Pairing of 7 active neutrons in the orbits above ²⁰⁸Pb: quasi-spin bounds

Above a frozen core, the model keeps four levels (g9/2, i11/2, j15/2, d5/2) at ε = 0, 0.8, 1.4, 1.6 MeV, with room for 5, 6, 8, 3 time-reversed pairs. Of the 7 neutrons, one in g9/2 stays unpaired (seniority 1), and its fixed energy 0 is left out. With p_j pairs in level j, and S₊ = Σ S_j₊ creating a pair in any state,
H = 1.6 p₂ + 2.8 p₃ + 3.2 p₄ − G S₊S₋, G = 0.1 MeV.
Bound the lowest energy E in this sector.

Bounds are rounded outwards (lower ones down, upper ones up), and the terms that go into them to the safe side. Gaps come from the printed numbers, unless stated otherwise.

Blocking leaves Ω = 4, 6, 8, 3 places for 3 pairs. The levels are quasi-spins 2, 3, 4, 3/2, with S_j₊S_j₋ = p_j(Ω_j − p_j + 1). The Fermi sea p = (3, 0, 0, 0) gives E ≤ 0 − 0.1·(3·2) = −0.6. The total quasi-spin is ≤ 21/2, so its Casimir gives S₊S₋ ≤ 3·19 = 57 and E ≥ 0 − 0.1·57 = −5.7. The state φ that attains 57 fills each level to 1/7, and has energy (1/7)·41.6 − 5.7 ≤ 0.243.

Schur complement. The state φ draws 3 of 21 places without replacement, so its energy variance is (3·18/20)·[108.8/21 − (41.6/21)²] ≤ 3.3934. Orthogonal to φ the quasi-spin is ≤ 19/2, so S₊S₋ ≤ 2·18 and H ≥ 0 − 0.1·36 = −3.6. With φ's energy rounded down, the lower root of (0.2428 − E)(−3.6 − E) = 3.3934 gives E ≥ −4.341.

Two-level pieces. Write H as a sum of three pieces, each with one step of the spectrum and a share of G, so that E is at least the sum of their minima. With q pairs above level k, a piece is tridiagonal in q, for two quasi-spins that Perron–Frobenius makes maximal.
k | piece | quasi-spins | q | lowest ≥
1 | 1.6 q − 0.07 S₊S₋ | 2, 17/2 | 0 to 3 | −1.2225
2 | 1.2 q − 0.029 S₊S₋ | 5, 11/2 | 0 to 3 | −0.8935
3 | 0.4 q − 0.001 S₊S₋ | 9, 3/2 | 0 to 3 | −0.0484
Piece 1 has diagonal (−0.42, −0.01, 0.68, 1.65) and off-diagonal −0.07·(√102, √192, √180). Shifted by 1.2225, its pivots are 0.803, 0.590, 0.307, 0.00049 > 0.
Piece 2 has diagonal (−0.696, 0.359, 1.53, 2.817) and off-diagonal −0.029·(√264, √360, √270). Shifted by 0.8935, its pivots are 0.198, 0.128, 0.0642, 0.18 > 0.
Piece 3 has diagonal (−0.048, 0.363, 0.778, 1.197) and off-diagonal −0.001·(12, √136, √54). Shifted by 0.0484, its pivots are 0.000400, 0.0514, 0.824, 1.2 > 0.
Summing all three, E ≥ −2.165.

Cauchy–Schwarz. With weights w = 0.38, 0.292, 0.246, 0.082 of sum 1, S₊S₋ ≤ Σ S_j₊S_j₋/w_j, so H ≥ Σ f_j(p_j) with convex f_j:
f₁ = −(0.1/0.38) p(5 − p), increments −1.053, −0.526, 0, 0.526
f₂ = 1.6 p − (0.1/0.292) p(7 − p), increments −0.455, 0.230, 0.915, 1.600, 2.285, 2.970
f₃ = 2.8 p − (0.1/0.246) p(9 − p), increments −0.452, 0.361, 1.174, 1.987, 2.800, 3.613, 4.426, 5.239
f₄ = 3.2 p − (0.1/0.082) p(4 − p), increments −0.459, 1.980, 4.420
The 3 smallest increments end at −0.459 (next: −0.455) and give p = (2, 0, 0, 1), so E ≥ −1.579 + 0 + 0 − 0.4586 ≥ −2.038.

Barta. No off-diagonal element of H is positive, so E is at least the least local energy Hψ/ψ of any ψ > 0. With the amplitude Π x_j^p_j on each placement of the 3 pairs, Hψ/ψ = Σ 2ε_j p_j − G[3 + (Σ p_j/x_j)(Σ (Ω_j − p_j) x_j)]. For x = 1, 0.35, 0.235, 0.212, the five lowest of the 20 fillings p and the highest are
(0, 0, 3, 0): 8.4 − 0.1·(3 + 12.766·7.911) ≥ −2.000
(0, 0, 2, 1): 8.8 − 0.1·(3 + 13.2277·7.934) ≥ −1.995
(0, 0, 1, 2): 9.2 − 0.1·(3 + 13.6893·7.957) ≥ −1.993
(0, 0, 0, 3): 9.6 − 0.1·(3 + 14.151·7.98) ≥ −1.993
(0, 3, 0, 0): 4.8 − 0.1·(3 + 8.5715·7.566) ≥ −1.986
(2, 0, 0, 1): 3.2 − 0.1·(3 + 6.717·6.404) ≥ −1.402
So E ≥ −2.000.

The projected BCS state (S₁₊ + 0.32 S₂₊ + 0.2 S₃₊ + 0.18 S₄₊)³|blocked⟩/3! has a squared norm of about 12.3, the t³ coefficient of (1 + t)⁴ (1 + 0.1024 t)⁶ (1 + 0.04 t)⁸ (1 + 0.0324 t)³. It has ⟨p⟩ ≈ 2.14, 0.505, 0.271, 0.0826 and, from unrounded values, Σ 2ε_j⟨p_j⟩ ≤ 1.83107 and ⟨S₊S₋⟩ ≥ 35.63816, so E ≤ 1.83107 − 0.1·35.63816 ≤ −1.7327. Barta's least and greatest local energies Hψ/ψ for a converged ψ > 0 (20 components, 10 ms) give −1.7393 ≤ E ≤ −1.7392, with ⟨p⟩ ≈ 2.13, 0.504, 0.279, 0.0833. That upper bound is a gain of 1.1392 MeV on the sea, of which this projected state misses 0.57%.

The column G = 0.1 gives the gap from each lower bound above to −1.7392, as a share of that gain. The other two use their own gains, and retuned, unrounded bounds.
method | G = 0.025 | G = 0.1 | G = 0.4 | time
Casimir | 3564% | 348% | 37% | <1 ms
Schur | 3685% | 228% | 3.7% | <1 ms
two-level pieces | 56% | 37% | 1.3% | 40 ms
Cauchy–Schwarz | 0.21% | 26% | 17% | 40 ms
Barta | 87% | 23% | 0.39% | 30 ms